The low levels of Li₂He₂H₅¹⁴⁺ as a piece of the square lattice

Nuclei 1–9, of charges 2, 3, 1, 1, 1, 1, 3, 1, 2, are fixed in the xy plane at (0,0), (0,1), (0,2), (1,0), (1,2), (1,3), (2,3), (3,2) and (3,3), in units of 0.5. An electron in ℝ³, at distances r₁, …, r₉ from them, has H = −½Δ − 2/r₁ − 3/r₂ − 1/r₃ − 1/r₄ − 1/r₅ − 1/r₆ − 3/r₇ − 1/r₈ − 2/r₉ in atomic units. Which levels lie below −10.125, and in what order?

Bounds are rounded outwards (lower ones down, upper ones up). Gaps come from the printed bounds.

The point group C₂v makes the sites within {1,9}, {2,7}, {3,6} and {4,8} equivalent. Its 4 symmetry sectors are named here by a function that belongs to each, about the centroid, (s) being the invariant one. The second level of (s) is called 2(s). One s orbital on each of the 9 sites spans 5×(s) and 4×(x+y), and the 27 p orbitals span 9×(s), 5×(z), 9×(x+y) and 4×(z(x+y)).

The table gives the distances Rᵢⱼ and, from their unrounded values, the potential of the other charges Zⱼ and ⟨H⟩ (rounded up) in each nucleus's own 1s orbital.
site | to 1,9 | to 2,7 | to 3,6 | to 4,8 | to 5 | Σ Zⱼ/Rᵢⱼ | 1s energy
1 | 2.12 | 0.5, 1.80 | 1, 1.58 | 0.5, 1.80 | 1.12 | 13.7 | −13.4
2 | 0.5, 1.80 | 1.41 | 0.5, 1.12 | 0.707, 1.58 | 0.707 | 13.6 | −17.2
3 | 1, 1.58 | 0.5, 1.12 | 0.707 | 1.12, 1.5 | 0.5 | 16.9 | −10.8
4 | 0.5, 1.80 | 0.707, 1.58 | 1.12, 1.5 | 1.41 | 1 | 14.5 | −10.1
5 | 1.12 (×2) | 0.707 (×2) | 0.5 (×2) | 1 (×2) | – | 18.1 | −11.4

By Birman–Schwinger, the levels below −(4.5)²/2 are as many as the eigenvalues above 4.5 of Σ ZᵢPᵢₙ/n, where Zᵢ is site i's charge and Pᵢₙ projects on its shell n of Sturmians (hydrogen orbitals with exponent 4.5) in the inner product of −½Δ + 10.125. Past shell N, replacing 1/n by 0 can only lower that count, and by 1/(N+1) only raise it. The larger count is finite once 15/(N+1) < 4.5, from N = 3 on. Interval arithmetic gives these numbers of levels in each sector, and of states in all:
N | (s) | (z) | (x+y) | others | states | time
2 | ≥1 | ≥0 | ≥1 | ≥0 | ≥2 | 9 ms
3 | 1–6 | 0–2 | 1–5 | 0–1 | 2–14 | 20 ms
4 | 2–4 | 0–1 | 1–3 | 0–1 | 3–9 | 30 ms
6 | 3 | 1 | 2 | 0 | 6 | 90 ms
So exactly 6 states, not counting spin, lie below −10.125.

Moving the exponent from 4.5 until a count changes encloses each level E.
level | N=4 (0.1 s) | N=6 (0.2 s) | N=10 (2.9 s) | functions | last gap/(−E)
1(s) | [−19.7, −15.9] | [−18.7, −17.6] | [−18.38, −18.22] | 1005 | 0.9%
2(s) | [−14.9, −10.5] | [−13.9, −12.6] | [−13.65, −13.50] | 1005 | 1%
3(s) | [−13.1, −9.6] | [−12.21, −11.41] | [−12.03, −11.92] | 1005 | 0.9%
1(z) | [−11.6, −9.6] | [−11.2, −10.9] | [−11.147, −11.123] | 755 | 0.2%
1(x+y) | [−19.3, −13.8] | [−17.9, −16.3] | [−17.55, −17.31] | 975 | 1%
2(x+y) | [−13.6, −7.7] | [−12.1, −10.4] | [−11.62, −11.40] | 975 | 2%
Of 11 pairs of levels in different sectors, these columns order 4, 8 and 11. N = 10 proves 1(s) < 1(x+y) < 2(s) < 3(s) < 2(x+y) < 1(z).

The first excitation, to 1(x+y), costs between 0.670 and 1.07.

With all lengths times 2, N = 10 gives 1(s) in [−11.68, −10.87], 1(x+y) in [−11.66, −10.80], 2(s) in [−8.94, −8.71], 3(s) in [−8.37, −7.74], 2(x+y) in [−8.56, −7.93] and 1(z) in [−7.066, −6.972]. These enclosures don't show that any pair changes order.